Width of the first band of the optical superlattice −5 cos 2x + 10 cos 4x

An atom on the infinite line has H = −d²/dx² + V with V = −5 cos 2x + 10 cos 4x, of period π, in recoil units. Bound the width of band 1, counting the lowest as 1.

Bounds are rounded outwards (lower ones down, upper ones up). Percentages, and bounds on the width for this V, come from the printed numbers.

V is even, so by Floquet theory gap n lies between the levels aₙ and bₙ that grow out of cos nx and sin nx. Band 1 runs from a₀ to min(a₁, b₁), and bounding all three as below shows that these are a₀ and a₁. Subdividing the period proves V ≥ v = −10.4, against −15 from the amplitudes alone.

a₀ is the lowest level among 1, cos 2x, cos 4x, …, where
V × 1 = −5 cos 2x + 10 cos 4x
V cos 2x = −2.5 + 5 cos 2x − 2.5 cos 4x + 5 cos 6x
V cos 4x = 5 − 2.5 cos 2x − 2.5 cos 6x + 5 cos 8x
V cos 6x = 5 cos 2x − 2.5 cos 4x − 2.5 cos 8x + 5 cos 10x
V cos 8x = 5 cos 4x − 2.5 cos 6x − 2.5 cos 10x + 5 cos 12x
Twice the mean of f(H − E)g, for f and g up to cos 8x, is the matrix

  [−2E, −5, 10, 0, 0]
  [−5, 9 − E, −2.5, 5, 0]
  [10, −2.5, 16 − E, −2.5, 5]
  [0, 5, −2.5, 36 − E, −2.5]
  [0, 0, 5, −2.5, 64 − E]

At E = −3.3023 its pivots in Gaussian elimination (exact in sign) are 6.60, 8.52, 1.14, 10.1 and −0.100. As one is negative, min–max gives a₀ < −3.3023. On the omitted waves H − E ≥ q² + v − E, where q ≥ 10 is the wave number. So the Schur complement is at least the matrix minus Σ uuᵀ/(q² + v − E), with u each wave's column of couplings. For the lower bound take E = −3.3034:

omitted | u | denominator
cos 10x | (0, 0, 0, 5, −2.5) | 100 − 10.4 + 3.3034 = 92.9034
cos 12x | (0, 0, 0, 0, 5) | 144 − 10.4 + 3.3034 = 136.9034

The entries that change are
(4, 4): 39.3034 − 25/92.9034 ≈ 39.03430
(4, 5): −2.5 + 12.5/92.9034 ≈ −2.36545
(5, 5): 67.3034 − 6.25/92.9034 − 25/136.9034 ≈ 67.05352

The pivots become 6.61, 8.52, 1.15, 10.1 and 0.110. As none is negative, a₀ ≥ −3.3034.

a₁ is the lowest level among cos x, cos 3x, cos 5x, …, where
V cos x = −2.5 cos x + 2.5 cos 3x + 5 cos 5x
V cos 3x = 2.5 cos x − 2.5 cos 5x + 5 cos 7x
V cos 5x = 5 cos x − 2.5 cos 3x − 2.5 cos 7x + 5 cos 9x
V cos 7x = 5 cos 3x − 2.5 cos 5x − 2.5 cos 9x + 5 cos 11x
V cos 9x = 5 cos 5x − 2.5 cos 7x − 2.5 cos 11x + 5 cos 13x
Up to cos 9x the matrix is

  [−1.5 − E, 2.5, 5, 0, 0]
  [2.5, 9 − E, −2.5, 5, 0]
  [5, −2.5, 25 − E, −2.5, 5]
  [0, 5, −2.5, 49 − E, −2.5]
  [0, 0, 5, −2.5, 81 − E]

At E = −3.1394 its pivots are 1.64, 8.33, 0.579, 27.0 and −0.273. As one is negative, a₁ < −3.1394. For the lower bound take E = −3.1395:

omitted | u | denominator
cos 11x | (0, 0, 0, 5, −2.5) | 121 − 10.4 + 3.1395 = 113.7395
cos 13x | (0, 0, 0, 0, 5) | 169 − 10.4 + 3.1395 = 161.7395

The entries that change are
(4, 4): 52.1395 − 25/113.7395 ≈ 51.91970
(4, 5): −2.5 + 12.5/113.7395 ≈ −2.39010
(5, 5): 84.1395 − 6.25/113.7395 − 25/161.7395 ≈ 83.92998

The pivots become 1.64, 8.33, 0.582, 26.9 and 0.173. As none is negative, a₁ ≥ −3.1395.

So 0.1628 ≤ a₁ − a₀ ≤ 0.164. With other numbers of waves in each sector:

waves | a₀ | a₁ | uncertainty/width | time
1 | [−8.8, 0.1] | [−4.7, −1.4] | 7450% | 2 ms
2 | [−5.0, −1.2] | [−3.8, −2.0] | 3420% | 2 ms
3 | [−3.35, −3.18] | [−3.143, −3.117] | 120% | 3 ms
4 | [−3.309, −3.270] | [−3.142, −3.127] | 33% | 3 ms
5 | [−3.30335, −3.30234] | [−3.139476, −3.139437] | 0.64% | 3 ms
6 | [−3.303244, −3.303163] | [−3.139476, −3.139452] | 0.064% | 2 ms
7 | [−3.3032381, −3.3032367] | [−3.13947377, −3.13947375] | 0.00087% | 2 ms

The width therefore lies in [0.16376293, 0.16376435], about 16% of the free value 1 − 0. Against a₁ ≈ −3.13947377 (from a more precise calculation), the upper bound from five waves, −3.13943785, is 0.00003592 too high and the lower one, −3.13947584, is 0.00000207 too low. Using the smallest denominator throughout would leave it 0.00001117 too low. Aronszajn's projection of V − v on the same waves leaves it 0.00000124 too low.

A band's Wannier function is centred on x = 0 if its two edges have the same parity, and on π/2 otherwise (Kohn, Zak). Certified with up to 24 waves, and rounded outwards:

band | bottom | top | centre
1 | a₀ ≥ −3.31 | a₁ ≤ −3.13 | 0
2 | b₁ ≥ −2.20 | b₂ ≤ −1.94 | 0
3 | a₂ ≥ 7.71 | a₃ ≤ 8.92 | 0

Changing one amplitude:

amplitude of cos 4x | width of band 1
−10 | [0.00704, 0.00705]
0 | [0.0767, 0.0768]
5 | [0.155, 0.156]
10 | [0.163, 0.164]
20 | [0.0773, 0.0774]
30 | [0.0307, 0.0308]